Coupled CH₃ tops in 3,3-dimethyldiazirine

In 3,3-dimethyldiazirine (SMILES CC1(C)N=N1), top 1 is a CH₃ on C and top 2 a CH₃ on C. Let φᵢ be top i's angle from the potential's minimum, right-handed about the bond that points out to it. With pᵢ = −i∂/∂φᵢ, yᵢ = 1 − cos 3φᵢ and sᵢ = sin 3φᵢ, the model on the torus is, in cm⁻¹,

H = 5.48p₁² + 5.48p₂² − 0.19p₁p₂ + 191y₁ + 191y₂ + 34y₁y₂ − 22s₁s₂.

The potential was fitted to MP2/def2-TZVP energies of relaxed structures (rms error 7 cm⁻¹), and the kinetic terms come from the moments of inertia; the rounded numbers define H. Each pᵢ is conserved modulo 3. Let E(σ₁,σ₂) be the lowest level with pᵢ ≡ σᵢ, and bound E(0,0), E(1,0), E(1,1) and E(1,−1) well enough to order them. All claims are about this model, not about experiment.

Bounds, including derived ones and the separated tops' levels, are rounded outwards (lower ones down, upper ones up), unless marked ≈. The percentage comes from the printed numbers.

First separate the tops, using −0.19p₁p₂ ≥ −0.095(p₁² + p₂²), 34y₁y₂ ≥ 0 and −22s₁s₂ ≥ −11(s₁² + s₂²). Then H ≥ h₁ + h₂, with h₁ = 5.385p₁² + 191y₁ − 11s₁² and h₂ the same for top 2. Plane waves with a bounded tail give their two lowest levels from below: h₁ has 61.826 and 180.534 for σ = 0, and 61.841 and 180.084 for σ = ±1. The sum of the two tops' lowest levels bounds a sector's lowest level. The smaller sum with one top excited, β, bounds its next level.

sector | separable bound | β
(0,0) | 123.652 | 242.36
(1,0) | 123.667 | 241.91
(1,1) | 123.682 | 241.925
(1,−1) | 123.682 | 241.925

Against the upper bound E(0,0) ≤ 131.744784 found below, this is 8.09 too low (6.1% of E(0,0), in 300 ms), whereas the product state closest to the last Ritz vector below gives E(0,0) ≤ 131.841, 0.096 higher. Switching on one coupling at a time (uncertified), −0.19p₁p₂ moves the level by −0.0046 and leaves a slack of 1.1; 34y₁y₂ moves the level by 1.1 and leaves a slack of 1.1; −22s₁s₂ moves the level by −0.14 and leaves a slack of 5.9.

In waves with pᵢ = σᵢ + 3kᵢ, the diagonal is the kinetic energy plus 416, and the elements for a step in (p₁, p₂) are −112.5 for ±(3, 0), −112.5 for ±(0, 3), 14 for ±(3, 3) and 3 for ±(3, −3). Keep |kᵢ| ≤ M. The Ritz vector's mean and variance, evaluated exactly, go into Temple's inequality with β. In the table it first beats the separable bound at M = 2, where it is 133.216 − 793.94/(242.36 − 133.216) ≈ 125.94 for E(0,0). Differences between sectors are taken before the levels' bounds are rounded.

M | E(0,0) | E(1,0) − E(0,0) | E(1,1) − E(1,−1) | time
1 | [57, 160] | [−107, 106] | [−116, 117] | 7 ms
2 | [125.9, 133.3] | [−9, 8] | [−11, 11] | 10 ms
3 | [131.54, 131.78] | [−0.31, 0.27] | [−0.45, 0.45] | 30 ms
4 | [131.7422, 131.7451] | [0.0081, 0.0159] | [−0.008, 0.008] | 50 ms
5 | [131.744769, 131.744785] | [0.012794, 0.012841] | [−4.9×10⁻⁵, 4.7×10⁻⁵] | 200 ms
6 | [131.744783, 131.744784] | [0.012824, 0.012825] | [−9.4×10⁻⁷, −6.1×10⁻⁷] | 90 ms
7 | [131.744783, 131.744784] | [0.012824, 0.012825] | [−7.7358×10⁻⁷, −7.7299×10⁻⁷] | 100 ms
8 | [131.744783, 131.744784] | [0.012824, 0.012825] | [−7.7329×10⁻⁷, −7.7328×10⁻⁷] | 200 ms

The sign of E(1,0) − E(0,0) is fixed at M = 4 and the sign of E(1,1) − E(1,−1) is fixed at M = 6. The last row's bounds also put E(1,1) − E(1,0) in [0.012826, 0.012827], so the order in 3,3-dimethyldiazirine is E(0,0) < E(1,0) < E(1,1) < E(1,−1). The splitting E(1,0) − E(0,0) is 384.45 to 384.49 MHz. For independent tops the splittings would add; here the mean of E(1,±1) departs from that by an amount in [2.40×10⁻⁶, 2.41×10⁻⁶]. Alone, and uncertified, −0.19p₁p₂ would make E(1,1) − E(1,−1) equal to −1.0×10⁻⁶, and −22s₁s₂ to 3.1×10⁻⁹.

Gaps and ratios use the printed bounds unless stated. Intermediate decimals and uncertified values are each rounded from full precision. The conclusions use the row M = 8.